Fermions at fillings 1/3, 1/2 and 3/4 of the lowest Landau level, with V₁ = 1, V₃ = 0.5 and V₇ = 0.3

Spin-polarized fermions on the infinite plane are confined to the lowest Landau level, with ν particles per flux quantum. A pair with relative angular momentum m costs Vₘ, with V₁ = 1, V₃ = 0.5 and V₇ = 0.3, and all others zero. We bound e, the least energy per particle, in this projected model.

Bounds are rounded outwards: lower ones down, and upper ones (the trial states' energies) up. Gaps and percentages come from the printed numbers.

The guiding centres Rⱼ have a structure factor s = ⟨|Σⱼ exp(ik·Rⱼ)|²⟩/N ≥ 0, averaged over angles and without the mean density's peak. Write x = k² and [f] = ∫s f exp(−x/2) dx. A particle has on average aₘ = 2ν − 2(−1)ᵐ + [Lₘ] ≥ 0 partners of relative angular momentum m, with Laguerre's Lₘ(x). The statistics make aₘ = 0 for even m. Pairs of holes can't be negative in number either, so aₘ ≥ 8 − 4/ν for odd m. With U = L₁ + 0.5L₃ + 0.3L₇ = 9/5 − (23/5)x + (39/10)x² − (11/6)x³ + (7/16)x⁴ − (21/400)x⁵ + (7/2400)x⁶ − (1/16800)x⁷, e = ½ΣVₘaₘ = 1.8ν + 1.8 + [U]/2. Since s ≥ 0, any W ≤ U has [W] ≤ [U]. A certificate is a W whose moment the constraints bound from below. Interval arithmetic proves each inequality for all x > 0.

Those are the pair constraints. For three-fermion operators O, ⟨O†O + OO†⟩ ≥ 0 gives matrix conditions on the same unknowns. T2 is for a pair with odd m and a hole with angular momentum j about it, up to some m + j. Its diagonal is aₘ/4 + [ψ] ≥ 1, where ψ = 2(i!/(i + l)!) xˡ Lᵢ⁽ˡ⁾(x)² exp(−x/2), i = min(m, j) and l = |m − j|. T1 is for three particles, up to some total angular momentum, and starts with 3a₁ + a₃ ≥ 16 − 16/(3ν).

ν = 1/3. Use T2 for m = 1 and j = 2, with ψ = x(2 − x)² exp(−x/2). The optimum with pair constraints alone violates it, with a₁/4 + [ψ] = 0.886.
W = −1.85L₀ + 0.25125L₁ − 0.941L₂ − 0.147L₄ + 0.026L₆ + 0.32L₇ + 0.008L₈ + 0.001L₉ − 0.001L₁₀ + 0.897ψ = −2.33275 − 0.24025x + 5.502x²/2 − 11.544x³/6 + 11.919x⁴/24 − 7.198x⁵/120 + 2.364x⁶/720 − 0.3x⁷/5040 − 0.028x⁸/40320 + 0.009x⁹/362880 − 0.001x¹⁰/3628800 + 0.897ψ ≤ U

x | 0.5 | 1 | 2.2 | 4.2 | 7 | 9.4 | 15
U | 0.272 | −0.345 | −1.106 | −2.391 | −5.941 | −30.67 | −43.49
W | −1.191 | −0.762 | −1.107 | −2.392 | −5.970 | −30.69 | −43.63

So [W] = −6.0575 + 4.6655ν + 0.027a₁ + 0.32a₇ + 0.001a₉ + 0.897(a₁/4 + [ψ] − 1), and e ≥ 2.4 − 13507/6000 = 893/6000.

ν = 1/2. Use T2 for m = 1 and j = 2, with ψ = x(2 − x)² exp(−x/2). The optimum with pair constraints alone violates it, with a₁/4 + [ψ] = 0.985.
W = −1.288L₀ + 0.55425L₁ − 0.711L₂ + 0.12L₃ − 0.111L₄ + 0.015L₆ + 0.306L₇ + 0.777ψ = −1.11475 − 1.28025x + 5.634x²/2 − 10.686x³/6 + 10.824x⁴/24 − 6.516x⁵/120 + 2.157x⁶/720 − 0.306x⁷/5040 + 0.777ψ ≤ U

x | 0.5 | 1 | 1.6 | 4.4 | 7 | 10.3 | 15
U | 0.272 | −0.345 | −0.721 | −2.445 | −5.941 | −46.66 | −43.49
W | −0.566 | −0.488 | −0.722 | −2.452 | −6.134 | −46.74 | −47.66

So [W] = −3.61875 + 0.306a₇ + 0.777(a₁/4 + [ψ] − 1) + 0.12(3a₁ + a₃ − 16/3), and e ≥ 2.7 − 1.809375 = 57/64.

ν = 3/4. Take W = U.

So [W] = −1.5 + (a₁ − 8/3) + 0.5(a₃ − 8/3) + 0.3(a₇ − 8/3), and e ≥ 3.15 − 0.75 = 2.4.

Upper bounds come from Hartree–Fock states. Uniform occupation gives 2νΣVₘ, and each density wave adds its direct energy less its exchange. Laughlin's 1/p state has aₘ = 0 for m < p, so its energy is at most the largest that the constraints then allow. Four crystals that converged poorly, and one with nearly the same aₘ as another, are left out.

State | ν = 1/3 | ν = 1/2 | ν = 3/4
uniform occupation | 1.200 | 1.800 | 2.700
stripes | 0.789 (period 3.9) | 1.481 (period 3.8) | 2.558 (period 4)
triangular Wigner crystal | 0.717 | 1.456 | 2.545 (of holes)
triangular crystal of 2-particle bubbles | 0.857 | 1.509 | 2.609 (of holes)
Laughlin fluid | 1.266 (1/3) | – | –
triangular crystal of 3-particle bubbles | – | 1.561 | –
domains of Laughlin's 1/3 and 2/3 | – | 2.044 | –

Optimized lower bounds follow, first from the pair constraints up to a given m, and last with one group of them left out.

Constraints | ν = 1/3 | ν = 1/2 | ν = 3/4 | Time
m ≤ 7 | 0 | 0.703 | 2.400 | 0.03 s
m ≤ 11 | 0.052 | 0.811 | 2.400 | 0.04 s
m ≤ 15 | 0.105 | 0.861 | 2.400 | 0.05 s
m ≤ 19 | 0.108 | 0.871 | 2.400 | 0.06 s
pairs and T1 to 15 | 0.108 | 1.146 | 2.400 | 0.2 s
pairs and T2 to 4 | 0.151 | 0.872 | 2.400 | 0.08 s
pairs and T2 to 10 | 0.304 | 1.113 | 2.400 | 0.2 s
pairs and T1 to 15 and T2 to 16 | 0.355 | 1.177 | 2.400 | 1.1 s
m ≤ 19 without aₘ ≥ 0 | −0.113 | 0.815 | 2.399 | –
m ≤ 19 without hole pairs | – | – | 2.207 | –

With gaps relative to the best trial energy:
At ν = 1/3, 0.355 ≤ e ≤ 0.717 (50%); T1 and T2 close 41% of the gap that pairs leave.
At ν = 1/2, 1.177 ≤ e ≤ 1.456 (19%); T1 and T2 close 52% of the gap that pairs leave.
At ν = 3/4, 2.400 ≤ e ≤ 2.545 (5.7%); T1 and T2 add nothing visible to the pair constraints.

The first amplitudes at the relaxations' optima are uncertified, and 0 means under 0.0005.

m | 1 | 3 | 5 | 7
ν = 1/3: aₘ with pair constraints | 0.22 | 0 | 5.03 | 0
with T1 and T2 | 0.67 | 0 | 3.33 | 0.14
in the best trial state | 0.29 | 1.39 | 2.09 | 1.50
ν = 1/2: aₘ with pair constraints | 1.40 | 0.69 | 4.71 | 0
with T1 and T2 | 1.40 | 1.14 | 3.53 | 1.28
in the best trial state | 1.18 | 2.57 | 2.00 | 1.50
ν = 3/4: aₘ with pair constraints | 2.67 | 2.67 | 3.90 | 2.67
in the best trial state | 2.69 | 2.85 | 3.14 | 3.26